Three charges in a plane: a lower bound from the local energy, built term by term

Particles 1 and 2 move in the xy plane with masses 1 and 0.25 and charges −1 and −2, around a fixed particle 3 of charge 4. The distances of 1 and 2 from 3 are a and b, and from each other u. Throughout, ∇² stands for Σ∇ᵢ²/mᵢ and ∇f·∇g for Σ∇ᵢf·∇ᵢg/mᵢ, summed over the moving particles. E is the ground-state energy. In units with ħ = 1, in which the Coulomb energy of unit charges at unit distance is 1,
  H = −∇²/2 + V, with V = −4/a − 8/b + 2/u.
A large variational calculation gives E ≈ −52.6898 (computed), and the continuum starts at −32. The task is to prove a lower bound without a basis set.

The configurations are |a − b| ≤ u ≤ a + b. The cosines of the triangle's angles at 1, 2 and 3 are c₁ = (a² + u² − b²)/(2au), c₂ = (b² + u² − a²)/(2bu) and c = (a² + b² − u²)/(2ab). The lowest state is unique and has no nodes, so it is a function of a, b and u. With Δ = ∇²,
  |∇a|² = 1, |∇b|² = 4, |∇u|² = 5, ∇a·∇b = 0, ∇a·∇u = c₁, ∇b·∇u = 4c₂, Δa = 1/a, Δb = 4/b, Δu = 5/u.

The local energy of φ = exp(−S) is
  W = Hφ/φ = V + ΔS/2 − |∇S|²/2.
For any state ψ of this form, integration by parts gives ⟨ψ|H − W|ψ⟩ = ∫|∇ψ − ψ∇φ/φ|²/2 ≥ 0, so E ≥ inf W (Barta's inequality). Here S must be finite inside the region. It may have cusps, but no kink across a surface, which would add a delta function to W. W is concave in the coefficients of S, so optimizing them is a convex problem with one constraint for each configuration, and only a few constraints are active. Adding a multiple of f to S changes W at the rate Δf/2 − ∇S·∇f. It can raise the best bound by at most its coefficient times the sum of these rates, weighted by the active constraints' Lagrange multipliers. Limits are for ε → 0⁺. Where W diverges, the constraint is that its leading coefficient is not negative, and the rates are those of that coefficient. The rates use the printed coefficients. Multipliers and optimized values are only computed. The multipliers add up to 1, apart from those where W diverges, and negligible ones are left out. “Proved” means that W ≥ the bound, with its denominators cleared, was verified rigorously for all configurations by Bernstein subdivision. Proved bounds are rounded down, and the gaps and their percentages come from the bounds and E as printed.

Start with S = αa + βb + γu, for which
  W = (α − 8)/(2a) + 2(β − 4)/b + (5γ + 4)/(2u) − α²/2 − 2β² − 5γ²/2 − αγc₁ − 4βγc₂.
With γ = 0, β = 4 and α = 8, E ≥ −64 is proved, which leaves a gap of 11 to the computed E.
At the optimum, the active constraints are:
  (1) a = 0.2, b = 1/ε + 0.2, u = 1/ε (particle 2 far away, in line on the same side of 3): W → −α²/2 + αγ − 2β² − 4βγ − 5γ²/2 + 5α/2 − 20, multiplier 0.5
  (2) a = 1/ε + 0.2, b = 0.2, u = 1/ε (particle 1 far away, in line on the same side of 3): W → −α²/2 − αγ − 2β² + 4βγ − 5γ²/2 + 10β − 40, multiplier 0.5
  (3) a = ε, b = 0.2 + ε, u = 0.2 (particle 1 at 3, in line on the same side of 3): εW → α/2 − 4, multiplier 13
  (4) a = 0.2 + ε, b = ε, u = 0.2 (particle 2 at 3, in line on the same side of 3): εW → 2β − 8, multiplier 5.5
Constraint (1) lies on a = ℓ, b = 1/ε + ℓ, u = 1/ε for some ℓ, where
  W → (α − 8)/(2ℓ) − (α − γ)²/2 − 2(β + γ)².

Each new term comes from a scan of simple ones, with constants sized from the variational wave function. Every candidate in turn is added, with all the coefficients roughly optimized, and one is picked by how much of the gap it closes, with a penalty for a long Δf. The other candidates shown are sampled afterwards, favouring those that gain, but leaving out any that beat it or nearly tie. Pairs of the candidates shown are tried too, though some may be skipped. A pair is kept only if it looks clearly better than those tried that include the term picked and have no tiny coefficient. The search also tries dropping a term that it added earlier, or changing any constant in it. These tries are reported only when they are adopted.

Round 1. About 190 candidates are tried for a term δf, including these:
  f = b²/(0.3 + b), Δf = 16/(0.3 + b) − 20b/(0.3 + b)² + 8b²/(0.3 + b)³.
  f = b²/(a + u), Δf = 16/(a + u) − b²/(a(a + u)²) − 5b²/(u(a + u)²) − 16bc₂/(a + u)² + 4b²(3 + c₁)/(a + u)³.
  f = ab/(a + b), Δf = (4a³ − b³)(a − b)/(ab(a + b)³).
  f = b²/(1 + b), Δf = 16/(1 + b) − 20b/(1 + b)² + 8b²/(1 + b)³.
One more from the sample is left out, because its weighted sum of rates is unreliable.
With all the coefficients optimized again:
  f | rates at (1), (2), (3), (4) | weighted sum | best δ | bound
  b²/(0.3 + b) | −16, −0.96, 0, 0 | −8.5 | no gain (meaning under about 1% of what is left to gain)
  b²/(a + u) | −19, 0, −0.5, 0 | −16 | −0.35 | −61.6
  ab/(a + b) | −5.5, −6, 0.5, 2 | 12 | 0.32 | −61.9
  b²/(1 + b) | −16, 0.48, 0, 0 | −7.8 | no gain
Keep b²/(a + u), so that S = αa + βb + γu + δb²/(a + u).
With δ = −0.35, γ = −0.009, β = 4 and α = 7.7, E ≥ −61.8 is proved, which leaves a gap of 9.1.
At the optimum, the active constraints are:
  (1) a = 1/ε² + 1/ε, b = 1/ε, u = 1/ε² (both far away, in line on the same side of 3): W → −α²/2 − αγ − 2β² + 4βγ − 5γ²/2, multiplier 0.65
  (2) a = 1/ε, b = 1/ε², u = 1/ε² + 1/ε (both far away, in line on opposite sides of 3): W → −α²/2 − αγ + 2αδ − 2β² − 4βγ − 4βδ − 5γ²/2 − 2γδ − 4δ², multiplier 0.35
  (3) a = 1/ε + ε, b = ε, u = 1/ε (particle 2 at 3, particle 1 far away, in line on the same side of 3): εW → 2β − 8, multiplier 6.6
  (4) a = 0.072ε, b = ε, u = 1.072ε (both at 3, in line on opposite sides of 3): the coefficient of 1/ε in W, multiplier 1.1

Round 2. About 190 candidates are tried for a term ηf, including these:
  f = ln(1 + a + b), Δf = 1/(a(1 + a + b)) + 4/(b(1 + a + b)) − 5/(1 + a + b)².
  f = 1/(1 + a + b), Δf = −1/(a(1 + a + b)²) − 4/(b(1 + a + b)²) + 10/(1 + a + b)³.
  f = ln(0.5 + a), Δf = 2/(a(1 + 2a)²).
  f = b²/(1 + b).
  f = au/(2 + a + u), Δf = 5a/(u(2 + a + u)) + u/(a(2 + a + u)) + 2c₁/(2 + a + u) − a(15 + 2c₁)/(2 + a + u)² − u(3 + 2c₁)/(2 + a + u)² + 4au(3 + c₁)/(2 + a + u)³.
With all the coefficients optimized again:
  f | rates at (1), (2), (3), (4) | weighted sum | best η | bound
  ln(1 + a + b) | 0, 0, 0, 8.9 | 9.8 | 0.12 | −60.9
  1/(1 + a + b) | 0, 0, 0, −8.9 | −9.8 | −0.28 | −60.9
  ln(0.5 + a) | 0, 0, 0, 14 | 15 | 0.84 | −58.9
  b²/(1 + b) | −16, −15, 0, 0 | −16 | no gain
  au/(2 + a + u) | 0.16, −8.4, 0, 0 | −2.8 | −0.10 | −61.5
Keep ln(0.5 + a), so that S = αa + βb + γu + δb²/(a + u) + η ln(0.5 + a).
With η = 0.9, δ = −0.25, γ = −0.25, β = 4.06 and α = 6.1, E ≥ −59 is proved, which leaves a gap of 6.3.
At the optimum, the active constraints are:
  (1) a = 0.26, b = 0.06, u = 0.2 (in line on the same side of 3): multiplier 0.48
  (2) a = 0.039, b = 1/ε + 0.002, u = 1/ε + 0.037 (particle 2 far away, 154° apart as seen from 3): multiplier 0.37
  (3) a = 0.04, b = 1/ε + 0.013, u = 1/ε + 0.027 (particle 2 far away, 110° apart as seen from 3): multiplier 0.15

Round 3. About 190 candidates are tried for a term ζf, including these:
  f = (a − b)²/(0.3 + u), Δf = 2(a − b)/(a(0.3 + u)) − 8(a − b)/(b(0.3 + u)) + 10/(0.3 + u) − 5(a − b)²/(u(0.3 + u)²) + 4(4c₂ − c₁)(a − b)/(0.3 + u)² + 10(a − b)²/(0.3 + u)³.
  f = (a − b)²/(1 + u), Δf = 2(a − b)/(a(1 + u)) − 8(a − b)/(b(1 + u)) + 10/(1 + u) − 5(a − b)²/(u(1 + u)²) + 4(4c₂ − c₁)(a − b)/(1 + u)² + 10(a − b)²/(1 + u)³.
  f = (a − b)²/(1 + a + b)², Δf = 2(a − b)/(a(1 + a + b)²) − 8(a − b)/(b(1 + a + b)²) + 10/(1 + a + b)² − 2(a − b)²/(a(1 + a + b)³) − 8(a − b)²/(b(1 + a + b)³) + 24(a − b)/(1 + a + b)³ + 30(a − b)²/(1 + a + b)⁴.
  f = ln(0.05 + a² + b²), Δf = 20/(0.05 + a² + b²) − 4a²/(0.05 + a² + b²)² − 16b²/(0.05 + a² + b²)².
  f = bu/(a + b + u), Δf = −(4a⁴ − 8a²b² + 8a²bu − 8a²u² − 5ab³ − 4au³ − b⁴ + 2b³u)/(abu(a + b + u)²).
  f = (a − b)²/(0.2 + a + b)³, Δf = 2(a − b)/(a(0.2 + a + b)³) − 8(a − b)/(b(0.2 + a + b)³) + 10/(0.2 + a + b)³ − 3(a − b)²/(a(0.2 + a + b)⁴) − 12(a − b)²/(b(0.2 + a + b)⁴) + 36(a − b)/(0.2 + a + b)⁴ + 60(a − b)²/(0.2 + a + b)⁵.
  f = (u − a)²/(0.2 + a + u)², Δf = −2(u − a)/(a(0.2 + a + u)²) + 10(u − a)/(u(0.2 + a + u)²) + 4(3 − c₁)/(0.2 + a + u)² − 2(u − a)²/(a(0.2 + a + u)³) − 10(u − a)²/(u(0.2 + a + u)³) − 32(u − a)/(0.2 + a + u)³ + 12(3 + c₁)(u − a)²/(0.2 + a + u)⁴.
With all the coefficients optimized again:
  f | rates at (1), (2), (3) | weighted sum | best ζ | bound
  (a − b)²/(0.3 + u) | −17, −17, −20 | −17 | −0.27 | −56.4
  (a − b)²/(1 + u) | −4.9, −17, −20 | −12 | −0.34 | −57.0
  (a − b)²/(1 + a + b)² | −1.2, 0, 0 | −0.58 | −0.30 | −58.7
  ln(0.05 + a² + b²) | 24, 0, 0 | 12 | 0.014 | −58.8
  bu/(a + b + u) | −0.41, −10, −8.9 | −5.2 | −0.66 | −56.6
  (a − b)²/(0.2 + a + b)³ | 37, 0, 0 | 18 | 0.0081 | −58.8
  (u − a)²/(0.2 + a + u)² | 5.0, 0, 0 | 2.4 | no gain
Keep (a − b)²/(0.3 + u), so that S = αa + βb + γu + δb²/(a + u) + η ln(0.5 + a) + ζ(a − b)²/(0.3 + u).
With ζ = −0.27, η = 1.2, δ = −0.1, γ = −0.33, β = 4 and α = 5.5, E ≥ −56.5 is proved, which leaves a gap of 3.8.
At the optimum, the active constraints are:
  (1) a = 0.054, b = 0.264, u = 0.266 (86° apart as seen from 3): multiplier 0.45
  (2) a = 0.326, b = 0.138, u = 0.196 (15° apart as seen from 3): multiplier 0.32
  (3) a = 0.086, b = 1/ε, u = 1/ε + 0.086 (particle 2 far away, in line on opposite sides of 3): multiplier 0.23
  (4) a = ε + ε², b = ε², u = ε (both at 3, in line on the same side of 3): ε²W → 2β − 8, multiplier 3.4
  (5) a = ε², b = ε + ε², u = ε (both at 3, in line on the same side of 3): ε²W → α/2 − δ/2 + η − 4, multiplier 3
Constraint (3) lies on a = ℓ, b = 1/ε, u = 1/ε + ℓ for some ℓ, where
  W → (α − δ − 2ζ − 8)/(2ℓ) − 2(β + γ + δ + ζ)² + η/(2ℓ(0.5 + ℓ)) − η/(2(0.5 + ℓ)²) − (α + γ − 2δ − 3ζ + η/(0.5 + ℓ))²/2.

Round 4. About 190 candidates are tried for a term κf, including these:
  f = bu/(0.2 + b + u), Δf = 5b/(u(0.2 + b + u)) + 4u/(b(0.2 + b + u)) + 8c₂/(0.2 + b + u) − b(15 + 8c₂)/(0.2 + b + u)² − 4u(3 + 2c₂)/(0.2 + b + u)² + 2bu(9 + 8c₂)/(0.2 + b + u)³.
  f = u²/(1 + a + b)², Δf = 20/(1 + a + b)² − 2u²/(a(1 + a + b)³) − 8u²/(b(1 + a + b)³) − 8u(c₁ + 4c₂)/(1 + a + b)³ + 30u²/(1 + a + b)⁴.
  f = ln(0.5 + a − b + u), Δf = 1/(a(0.5 + a − b + u)) − 4/(b(0.5 + a − b + u)) + 5/(u(0.5 + a − b + u)) − 2(5 + c₁ − 4c₂)/(0.5 + a − b + u)².
  f = (b − u)²/(2 + b + u)³, Δf = 8(b − u)/(b(2 + b + u)³) − 10(b − u)/(u(2 + b + u)³) + 2(9 − 8c₂)/(2 + b + u)³ − 12(b − u)²/(b(2 + b + u)⁴) − 15(b − u)²/(u(2 + b + u)⁴) + 12(b − u)/(2 + b + u)⁴ + 12(9 + 8c₂)(b − u)²/(2 + b + u)⁵.
  f = ln(0.3 + (a − b)²), Δf = 2(a − b)/(a(0.3 + (a − b)²)) − 8(a − b)/(b(0.3 + (a − b)²)) + 10/(0.3 + (a − b)²) − 20(a − b)²/(0.3 + (a − b)²)².
With all the coefficients optimized again:
  f | rates at (1), (2), (3), (4), (5) | weighted sum | best κ | bound
  bu/(0.2 + b + u) | −2.5, −4.6, −8.7, 0, 0 | −4.6 | −0.26 | −55.4
  u²/(1 + a + b)² | 0.16, 7.4, 0, 0, 0 | 2.4 | 0.29 | −56.1
  ln(0.5 + a − b + u) | 0.77, 11, −20, −4, 1 | −11 | −0.19 | −55.3
  (b − u)²/(2 + b + u)³ | 0.072, 1.5, 0, 0, 0 | 0.51 | 2.5 | −55.5
  ln(0.3 + (a − b)²) | 1.7, 9.7, 0, 0, 0 | 3.9 | 0.035 | −56.3
Keep ln(0.5 + a − b + u), so that S = αa + βb + γu + δb²/(a + u) + η ln(0.5 + a) + ζ(a − b)²/(0.3 + u) + κ ln(0.5 + a − b + u).
With κ = −0.2, ζ = −0.23, η = 1, δ = −0.18, γ = −0.04, β = 3.68 and α = 6.24, E ≥ −55.5 is proved, which leaves a gap of 2.8.
At the optimum, the active constraints are:
  (1) a = 0.198, b = 0.083, u = 0.201 (80° apart as seen from 3): multiplier 0.4691
  (2) a = 0.06, b = 0.52, u = 0.46 (in line on the same side of 3): multiplier 0.3
  (3) a = 0.044, b = 0.168, u = 0.172 (88° apart as seen from 3): multiplier 0.14
  (4) a = 0.14, b = 1/ε, u = 1/ε + 0.14 (particle 2 far away, in line on opposite sides of 3): multiplier 0.09
  (5) a = 1/ε², b = 1/ε, u = 1/ε² + 1/ε (both far away, in line on opposite sides of 3): W → −α²/2 − αγ − αζ − 2β² − 4βγ + 12βζ − 5γ²/2 + 11γζ − 37ζ²/2, multiplier 0.0009
  (6) a = 0.04ε, b = ε, u = 1.04ε (both at 3, in line on opposite sides of 3): the coefficient of 1/ε in W, multiplier 0.17

Round 5. About 190 candidates are tried for a term νf, including these:
  f = ln(2 + b + u), Δf = 4/(b(2 + b + u)) + 5/(u(2 + b + u)) − (9 + 8c₂)/(2 + b + u)².
  f = (a − b)²/(0.2 + a + b)², Δf = 2(a − b)/(a(0.2 + a + b)²) − 8(a − b)/(b(0.2 + a + b)²) + 10/(0.2 + a + b)² − 2(a − b)²/(a(0.2 + a + b)³) − 8(a − b)²/(b(0.2 + a + b)³) + 24(a − b)/(0.2 + a + b)³ + 30(a − b)²/(0.2 + a + b)⁴.
  f = (u − a)²/(2 + a + u)², Δf = −2(u − a)/(a(2 + a + u)²) + 10(u − a)/(u(2 + a + u)²) + 4(3 − c₁)/(2 + a + u)² − 2(u − a)²/(a(2 + a + u)³) − 10(u − a)²/(u(2 + a + u)³) − 32(u − a)/(2 + a + u)³ + 12(3 + c₁)(u − a)²/(2 + a + u)⁴.
  f = u²/(1 + a + b)².
  f = u(a − b)/(0.2 + a + b).
  f = (a − b)²/(0.2 + a + b), Δf = 2(a − b)/(a(0.2 + a + b)) − 8(a − b)/(b(0.2 + a + b)) + 10/(0.2 + a + b) − (a − b)²/(a(0.2 + a + b)²) − 4(a − b)²/(b(0.2 + a + b)²) + 12(a − b)/(0.2 + a + b)² + 10(a − b)²/(0.2 + a + b)³.
  f = (u − a)²/(2 + a + u)³, Δf = −2(u − a)/(a(2 + a + u)³) + 10(u − a)/(u(2 + a + u)³) + 4(3 − c₁)/(2 + a + u)³ − 3(u − a)²/(a(2 + a + u)⁴) − 15(u − a)²/(u(2 + a + u)⁴) − 48(u − a)/(2 + a + u)⁴ + 24(3 + c₁)(u − a)²/(2 + a + u)⁵.
With all the coefficients optimized again:
  f | rates at (1), (2), (3), (4), (5), (6) | weighted sum | best ν | bound
  ln(2 + b + u) | 4.1, −3.8, −2.2, 0, 0, 2.2 | 0.85 | no gain
  (a − b)²/(0.2 + a + b)² | 24, −0.73, 7.9, 0, 0, 0 | 12 | 0.023 | −55.15
  (u − a)²/(2 + a + u)² | 0.73, 0.96, 0.77, 0, 0, 0 | 0.74 | 1.1 | −54.80
  u²/(1 + a + b)² | 3.2, 2.3, 2.0, 0, 0, 0 | 2.5 | 0.48 | −54.64
  u(a − b)/(0.2 + a + b) | −2.5, −2.2, −2.0, 12, 11, 0 | −1.0 | no gain
  (a − b)²/(0.2 + a + b) | 7.5, −3.7, 5.6, 1.3, 46, 0 | 3.4 | 0.15 | −54.96
  (u − a)²/(2 + a + u)³ | 0.30, 0.32, 0.31, 0, 0, 0 | 0.28 | 3.0 | −54.81
Keep u²/(1 + a + b)², so that S = αa + βb + γu + δb²/(a + u) + η ln(0.5 + a) + ζ(a − b)²/(0.3 + u) + κ ln(0.5 + a − b + u) + νu²/(1 + a + b)².
With ν = 0.5, κ = −0.12, ζ = −0.3, η = 1, δ = −0.09, γ = −0.3, β = 3.78 and α = 6.15, E ≥ −54.78 is proved, which leaves a gap of 2.1.
At the optimum, the active constraints are:
  (1) a = 0.057, b = 0.324, u = 0.285 (43° apart as seen from 3): multiplier 0.4
  (2) a = 0.242, b = 0.103, u = 0.345 (in line on opposite sides of 3): multiplier 0.31
  (3) a = 0.178, b = 0.076, u = 0.102 (in line on the same side of 3): multiplier 0.17
  (4) a = 0.07, b = 0.52, u = 0.59 (in line on opposite sides of 3): multiplier 0.12
  (5) a = ε + ε², b = ε², u = ε (both at 3, in line on the same side of 3): ε²W → 2β − 4κ − 8, multiplier 0.48
  (6) a = 0.02ε, b = ε, u = 1.02ε (both at 3, in line on opposite sides of 3): the coefficient of 1/ε in W, multiplier 0.08

Round 6. About 190 candidates are tried for a term τf, including these:
  f = ln(1 + b² + u²), Δf = 4(9 + 4a² + b²)/(1 + b² + u²)².
  f = abu/(0.3 + a + b + u)³.
  f = ln(2 + b + u).
  f = (u − a)³/(0.3 + b)², Δf = −3(u − a)²/(a(0.3 + b)²) + 15(u − a)²/(u(0.3 + b)²) + 12(3 − c₁)(u − a)/(0.3 + b)² − 8(u − a)³/(b(0.3 + b)³) − 48c₂(u − a)²/(0.3 + b)³ + 24(u − a)³/(0.3 + b)⁴.
With all the coefficients optimized again:
  f | rates at (1), (2), (3), (4), (5), (6) | weighted sum | best τ | bound
  ln(1 + b² + u²) | 2.0, −1.6, 17, −17, 0, 0 | 1.2 | 0.035 | −54.62
  abu/(0.3 + a + b + u)³ | −0.39, −0.66, −1.4, −0.22, 0, 0 | −0.63 | −1.1 | −54.15
  ln(2 + b + u) | −3.5, −5.6, 20, −9.3, 1, 2.2 | −0.20 | no gain
  (u − a)³/(0.3 + b)² | 9.5, 2.2, 0.87, −13, 0, 0 | 3.1 | 0.020 | −54.61
Keep abu/(0.3 + a + b + u)³, so that S = αa + βb + γu + δb²/(a + u) + η ln(0.5 + a) + ζ(a − b)²/(0.3 + u) + κ ln(0.5 + a − b + u) + νu²/(1 + a + b)² + τabu/(0.3 + a + b + u)³.
With τ = −1, ν = 0.5, κ = −0.12, ζ = −0.33, η = 1.03, δ = −0.096, γ = −0.314, β = 3.76 and α = 6.09, E ≥ −54.2 is proved, which leaves a gap of 1.5.

In all, S = 6.09a + 3.76b − 0.314u − 0.096b²/(a + u) + 1.03 ln(0.5 + a) − 0.33(a − b)²/(0.3 + u) − 0.12 ln(0.5 + a − b + u) + 0.5u²/(1 + a + b)² − abu/(0.3 + a + b + u)³
gives E ≥ −54.2. The gap is 13% of the first one, and 7.3% of the binding energy. Optimized, all the terms give −54.15, and leaving out one that was added earlier would give:
  without b²/(a + u): −55.1
  without ln(0.5 + a): −61.6
  without (a − b)²/(0.3 + u): −57.8
  without ln(0.5 + a − b + u): −55.5
  without u²/(1 + a + b)²: −55.0